The saturation field of a Heisenberg magnet on two triangles that share a side

Site i has spin sᵢ and spin vector Sᵢ (ħ = 1). When −BΣᵢ Sᵢᶻ is added, the fully polarized state is a ground state exactly when B ≥ B*. Enclose B* for
  (a) H = S₁·S₂ + S₁·S₃ + 2S₂·S₃ + S₂·S₄ + S₃·S₄, with all spins 1
  (b) H = 3S₁·S₂ + S₁·S₃ + 2S₂·S₃ + 3S₂·S₄ + S₃·S₄, with all spins 1
  (c) H = 2S₁·S₂ + 2S₁·S₃ + S₂·S₃ + 3S₂·S₄ + 2S₃·S₄, with all spins 1/2
  (d) H = S₁·S₂ + S₁·S₃ + S₂·S₃ + S₂·S₄ + S₃·S₄, with all spins 1

Bounds are rounded outwards (lower ones down, upper ones up). Percentages come from the rounded numbers as printed.

(a) Put nᵢ = sᵢ − Sᵢᶻ ≥ 0 and let J be the couplings. Counted from the polarized state, the energy is Σ Jnᵢnⱼ + Σ (B − Σⱼ Jsⱼ)nᵢ plus the transverse exchange. With |A|² = A†A, that exchange is the cross part of W/2, where
  W = (1/4)|4S₁⁺ + S₂⁺ + S₃⁺|² + (1/4)|S₂⁺ + S₃⁺ + 4S₄⁺|² + (3/2)|S₂⁺ + S₃⁺|².
The rest of W is Σ κᵢSᵢ⁻Sᵢ⁺, and Sᵢ⁻Sᵢ⁺ = nᵢ(2sᵢ + 1 − nᵢ) ≤ 2sᵢnᵢ. Both W and Σ Jnᵢnⱼ are nonnegative and can be dropped. So no number of flips lowers the energy once B ≥ Σⱼ Jsⱼ + κᵢsᵢ at every site:
site | Σⱼ Jsⱼ | κᵢ | field
1 | 2 | 4 | 6
2 | 4 | 1/4 + 1/4 + 3/2 = 2 | 6
3 | 4 | 1/4 + 1/4 + 3/2 = 2 | 6
4 | 2 | 4 | 6
So B* ≤ 6.

One magnon, made by Σ uᵢSᵢ⁻, lowers the energy if B < Σ Jsᵢsⱼ(uᵢ − uⱼ)²/Σ sᵢuᵢ². With u = (0, 1, −1, 0),
  B* ≥ [4·1² + 2·2²]/[2·1²] = 6. The bounds meet, so B* = 6.

(b) Now
  W = (1/7)|7S₁⁺ + 3S₂⁺ + S₃⁺|² + (1/7)|3S₂⁺ + S₃⁺ + 7S₄⁺|² + (1/21)|3S₂⁺ + 8S₃⁺|² + (11/3)|S₃⁺|².
It is enough that B reach these fields:
site | Σⱼ Jsⱼ | κᵢ | field
1 | 4 | 7 | 11
2 | 8 | 9/7 + 9/7 + 3/7 = 3 | 11
3 | 4 | 1/7 + 1/7 + 64/21 + 11/3 = 7 | 11
4 | 4 | 7 | 11
So B* ≤ 11.

With u = (−2, 5, −1, −2),
  B* ≥ [6·7² + 2·1² + 2·6²]/[2·2² + 5² + 1²] = 184/17 ≥ 10.8235.

Hence 10.8235 ≤ B* ≤ 11, a gap of 1.6% of the lower bound. Numerically (uncertified) B* ≈ 10.8284, so the upper bound has 97% of the slack.

(c) Now
  W = (1/18)|6S₂⁺ + 4S₃⁺ + 9S₄⁺|² + (1/54)|12S₁⁺ + 9S₂⁺ − 2S₃⁺|² + (1/918)|51S₁⁺ + 44S₃⁺|² + (437/306)|S₃⁺|².
It is enough that B reach these fields:
site | Σⱼ Jsⱼ | κᵢ | field
1 | 2 | 8/3 + 17/6 = 11/2 | 19/4
2 | 3 | 2 + 3/2 = 7/2 | 19/4
3 | 5/2 | 8/9 + 2/27 + 968/459 + 437/306 = 9/2 | 19/4
4 | 5/2 | 9/2 | 19/4
So B* ≤ 19/4.

With u = (−1, 2, 1, −2),
  B* ≥ [3² + (1/2)·2² + (1/4)·1² + (3/4)·4²]/[1² + 2²] = 4.65.

Hence 4.65 ≤ B* ≤ 4.75, a gap of 2.2% of the lower bound. Numerically B* ≈ 4.6617, so the upper bound has 88% of the slack.

(d) Now
  W = (1/2)|2S₁⁺ + S₂⁺ + S₃⁺|² + (1/2)|S₂⁺ + S₃⁺ + 2S₄⁺|².
It is enough that B reach these fields:
site | Σⱼ Jsⱼ | κᵢ | field
1 | 2 | 2 | 4
2 | 3 | 1/2 + 1/2 = 1 | 4
3 | 3 | 1/2 + 1/2 = 1 | 4
4 | 2 | 2 | 4
So B* ≤ 4.

With u = (0, −1, 1, 0),
  B* ≥ [4·1² + 2²]/[2·1²] = 4. The bounds meet, so B* = 4.